Enclosing the natural occupation numbers of fulminate

Fulminate, CNO⁻, is linear, in the order C–N–O along z. It has C–N = 1.19 Å and N–O = 1.25 Å. Ĥ is the Coulomb Hamiltonian of 16 electrons (6 more are frozen) in 11 orbitals: 4σ² 5σ² 6σ² 1π⁴ 7σ² 2π⁴ of Hartree–Fock (RHF) in aug-cc-pVDZ, and the lowest 3 of the 4 virtual combinations closest to the STO-3G space. Its rounded integrals define a finite-basis problem, not the continuum one. Energies are in mEh, with totals counted from E(RHF) = −167.115 Eh. The Fock levels are 4σ −1214 (54% on O), 5σ −933 (50% on N), 6σ −489 (71% on O), 1π −391 (48% on N), 7σ −250 (94% on C), 2π −146 (51% on O), 3π 547 (57% on C) and 8σ 782. Percentages are uncertified weights of orbitals on atoms and, below, of vectors in excitations i → a of the RHF determinant (only the largest are listed).

ψ is the lowest of 2377 ¹A₁ states (in C₂v), and n₁ ≥ … ≥ n₁₁ are the eigenvalues of its spin-summed one-electron density matrix. Given sharp floors L under its energy and β under the next level, bound them from the energies E and occupations of trial states φ: Ritz vectors in the Hartree–Fock determinant's Krylov spaces. Bounds are rounded outwards. Widths are taken from the printed bounds; other table entries, intermediate steps and diagnostics use unrounded values.

As an exception, sums of occupations come from their rounded bounds. The margin (±) from Weyl's inequality is rounded up.

The second ¹A₁ level (92% 2π → 3π), rounded down, is β = 209. A verified Cholesky factorization of Ĥ − β plus a rank-one term proves that only ψ lies below it (this step needs the whole matrix, and is not timed below). A converged Temple bound gives L ≈ −127.5653. By Eckart, the angle between φ and ψ has sin²θ ≤ (E − L)/(β − L). Half of any orbital's occupation is a probability, sin²α, and no measurement separates two states by more than their angle, so α moves by at most θ. By min–max this holds for each n_k.

Krylov 4 lies 2.7195 above L, so θ ≤ arcsin √(2.7195/336.565) ≈ 0.09002. Its n₉ = 0.0641 has α = 0.1800, so ψ's lies between 2 sin²(0.1800 − θ) and 2 sin²(0.1800 + θ), in [0.016, 0.143]. Its n₈ = 1.9491 has α = 1.4106, so ψ's lies between 2 sin²(1.4106 − θ) and 2 sin²(1.4106 + θ), in [1.877, 1.991]. Weyl's inequality with the trace distance gives only n₉ = 0.0641 ± 0.180, which does not even prove it positive. The last column divides by the uncertified true n₉ = 0.0708.
φ | dimension | ms to find φ | E − L | θ ≤ | true θ (uncertified) | n₈ of φ | of ψ | n₉ of φ | of ψ | width/n₉
RHF | 1 | <0.1 | 128 | 0.664 | 0.30 | 2 | [1.241, 2] | 0 | [0, 0.759] | 11
Krylov 2 | 2 | 15 | 22.4 | 0.261 | 0.14 | 1.9748 | [1.733, 2] | 0.0338 | [0, 0.292] | 4.1
Krylov 4 | 4 | 28 | 2.72 | 0.0901 | 0.060 | 1.9491 | [1.877, 1.991] | 0.0641 | [0.016, 0.143] | 1.8
Krylov 6 | 6 | 44 | 0.732 | 0.0467 | 0.033 | 1.9437 | [1.908, 1.971] | 0.0704 | [0.040, 0.109] | 0.97
Krylov 8 | 8 | 60 | 0.183 | 0.0234 | 0.015 | 1.9432 | [1.926, 1.958] | 0.0714 | [0.055, 0.090] | 0.49
Krylov 12 | 12 | 89 | 0.00426 | 0.00356 | 0.0021 | 1.9439 | [1.9414, 1.9462] | 0.0709 | [0.0683, 0.0736] | 0.075
Krylov 16 | 16 | 120 | 0.000143 | 0.000653 | 0.00039 | 1.9439 | [1.94349, 1.94436] | 0.0708 | [0.07035, 0.07133] | 0.014

With Krylov 16's θ ≤ 0.000653:
occupation | φ's natural orbital | in φ | α | in ψ
n₁ | 66% 4σ | 1.99921 | 1.55094 | [1.99915, 1.99927]
n₂ | 81% 5σ | 1.99454 | 1.51855 | [1.99440, 1.99469]
n₃, n₄ | 78% 1π | 1.99009 | 1.50036 | [1.98990, 1.99028]
n₅ | 88% 7σ | 1.98518 | 1.48462 | [1.98495, 1.98541]
n₆ | 72% 6σ | 1.97969 | 1.46986 | [1.97943, 1.97996]
n₇, n₈ | 78% 2π | 1.94393 | 1.40256 | [1.94349, 1.94436]
n₉, n₁₀ | 100% 3π | 0.07084 | 0.18933 | [0.07035, 0.07133]
n₁₁ | 100% 8σ | 0.03165 | 0.12613 | [0.03132, 0.03198]

The weak occupations, from n₉ on, add up to [0.1720, 0.1747], while 16 less the others gives [0.1713, 0.1753]. Between 0.02 and 1.98, a common rule for choosing active orbitals, lie n₆ to n₁₁, and provably no others. Lowering L by 0.1 would widen n₉ to [0.058, 0.085], by 1 to [0.036, 0.117] and by 10 to [0.0006, 0.2483].

Varying N–O, with new orbitals, Krylov 16 gives:
N–O | E − L | β − L | θ ≤ | n₈ of φ | of ψ | n₉ of φ | of ψ
1.10 Å | 8.44×10⁻⁵ | 350 | 0.000492 | 1.9456 (2π) | [1.94525, 1.94590] | 0.0678 (3π) | [0.06745, 0.06817]
1.25 Å | 0.000143 | 337 | 0.000653 | 1.9439 (2π) | [1.94349, 1.94436] | 0.0708 (3π) | [0.07035, 0.07133]
1.50 Å | 0.000204 | 326 | 0.000792 | 1.9439 (2π) | [1.9433, 1.9445] | 0.0707 (3π) | [0.0701, 0.0713]
1.70 Å | 0.000822 | 291 | 0.00169 | 1.9445 (2π) | [1.9433, 1.9456] | 0.0680 (3π) | [0.0668, 0.0693]
2.00 Å | 0.00305 | 162 | 0.00435 | 1.9460 (2π) | [1.9431, 1.9488] | 0.0756 (8σ) | [0.0722, 0.0790]